Two-sided bounds on the π ionization energies of indole

Indole, C₈H₇N, has the SMILES c1ccc2[nH]ccc2c1, whose order numbers its heavy atoms. It is held planar, with these (y, z) in Å: C1 (−0.72, −2.09), C2 (0.69, −2.09), C3 (1.41, −0.90), C4 (0.69, 0.29), N5 (1.12, 1.60), C6 (0.02, 2.45), C7 (−1.13, 1.70), C8 (−0.73, 0.32), C9 (−1.43, −0.90). Hydrogens lie on the outer bisectors, with C–H = 1.09 Å and N–H = 1.01 Å. Ĥ is the Coulomb Hamiltonian of 8 of its 10 valence π electrons (54 electrons in all are frozen) in 8 orbitals: π₂² π₃² π₄² π₅² of Hartree–Fock (RHF) in 6-31G, and the 4 virtual π combinations closest to the STO-3G space. Its rounded integrals define a finite-basis problem, not the continuum one. Energies are in eV, with totals counted from E(RHF) = −361.334 Eh. The Fock levels are π₂ −12.56 (22% on C1), π₃ −10.41 (27% on C7), π₄ −8.14 (29% on C1), π₅ −7.59, π₆ 5.70, π₇ 7.10, π₈ 9.17 (32% on C7) and π₉ 13.08 (21% on C8). Percentages are uncertified weights of orbitals on atoms and, below, of vectors in excitations i → a of the RHF determinant (only the largest are listed).

ψ is the lowest of 1764 ¹A′ states (in Cs). Bound the vertical ionization energies I₁ ≤ I₂ ≤ …, counted within each symmetry, to ²A″ states of C₈H₇N⁺ in the same orbitals, with trial spaces of up to n + 1 holes and n particles (1h, 2h1p, …) and sharp floors under higher levels. Bounds are rounded outwards. Widths are taken from the printed bounds; other table entries, intermediate steps and diagnostics use unrounded values.

As exceptions, the intervals for I + ε and comparisons between bounds come from the printed numbers. In the tables, the Ritz value θ₁ is an upper bound, and so is rounded up.

A converged Temple bound fixes ψ's energy at −2.1660. Counted from there, Ritz values θ_j are upper bounds on I_j. Let W be the Gram matrix of their residuals, with W₁₁ = σ₁². Let β_m be level m + 1, rounded down after an untimed diagonalization and proved by a Cholesky factorization, so that I_(m+1) ≥ β_m. If θ_m < β_m, the eigenvalues of the m×m matrix θ_j δ_jk − W_jk/√((β_m − θ_j)(β_m − θ_k)) are lower bounds on I₁ to I_m (Lehmann; Temple for m = 1).

²A″ has 2352 states, beginning with 88% π₅ hole, 87% π₄ hole, 84% π₃ hole and 69% π₂ hole, and β₁ = 8.07, β₂ = 10.06 and β₃ = 11.36. The bare π₅ hole has θ = 7.594 + 2.166, and 23% of its variance is from 2h1p terms; its largest part is 7.9% π₄² π₅ → π₇². At 4h3p, θ₁ = 7.707, θ₂ = 8.128, W₁₁ = 1.966, W₂₂ = 2.313 and |W₁₂| = 0.02367. Temple gives I₁ ≥ 7.707 − 1.966/(8.07 − 7.707) ≈ 2.29. For m = 2 the diagonal is 7.707 − 1.966/2.353 = 6.87 and 8.128 − 2.313/1.932 = 6.93, and the coupling 0.02367/√(2.353×1.932) = 0.0111, so I₁ ≥ 6.86 and I₂ ≥ 6.93.
space | size | ms | θ₁ | σ₁ | I₁ ≥ (m = 1) | I₁ ≥ (m = 2) | I₁ ≥ (m = 3) | I₂ without β₁ | I₃ without β₂
1h | 4 | 26 | 9.76 | 6.48 | – | – | – | ≤ 10.31 | ≤ 12.58
2h1p | 68 | 26 | 9.06 | 5.62 | – | −57.54 | – | [−22.40, 9.58] | ≤ 11.65
3h2p | 412 | 36 | 7.79 | 2.15 | −8.60 | 5.45 | 5.13 | [6.48, 8.22] | [6.63, 10.24]
4h3p | 1176 | 330 | 7.71 | 1.40 | 2.29 | 6.86 | 7.14 | [7.40, 8.13] | [8.15, 10.13]
5h4p | 1940 | 1700 | 7.664 | 0.303 | 7.437 | 7.625 | 7.638 | [8.038, 8.076] | [9.973, 10.064]
6h5p | 2284 | 3100 | 7.6626 | 0.143 | 7.6125 | 7.6540 | 7.6570 | [8.0653, 8.0742] | [10.038, 10.062]
At 4h3p, m = 3 is 9.5 times as tight as Temple.

The best bounds, including those from β, compare with Koopmans' theorem (ε is the Fock level, as rounded) as follows, for the distinct tabulated levels enclosed to within 2 eV:
state | largest part | I | width/I | Koopmans' −ε | I + ε
1 ²A″ | 88% π₅ hole | [7.6570, 7.6626] | 0.073% | 7.59 | [0.0670, 0.0726]
2 ²A″ | 87% π₄ hole | [8.07, 8.0742] | 0.052% | 8.14 | [−0.0700, −0.0658]
3 ²A″ | 84% π₃ hole | [10.06, 10.062] | 0.020% | 10.41 | [−0.350, −0.348]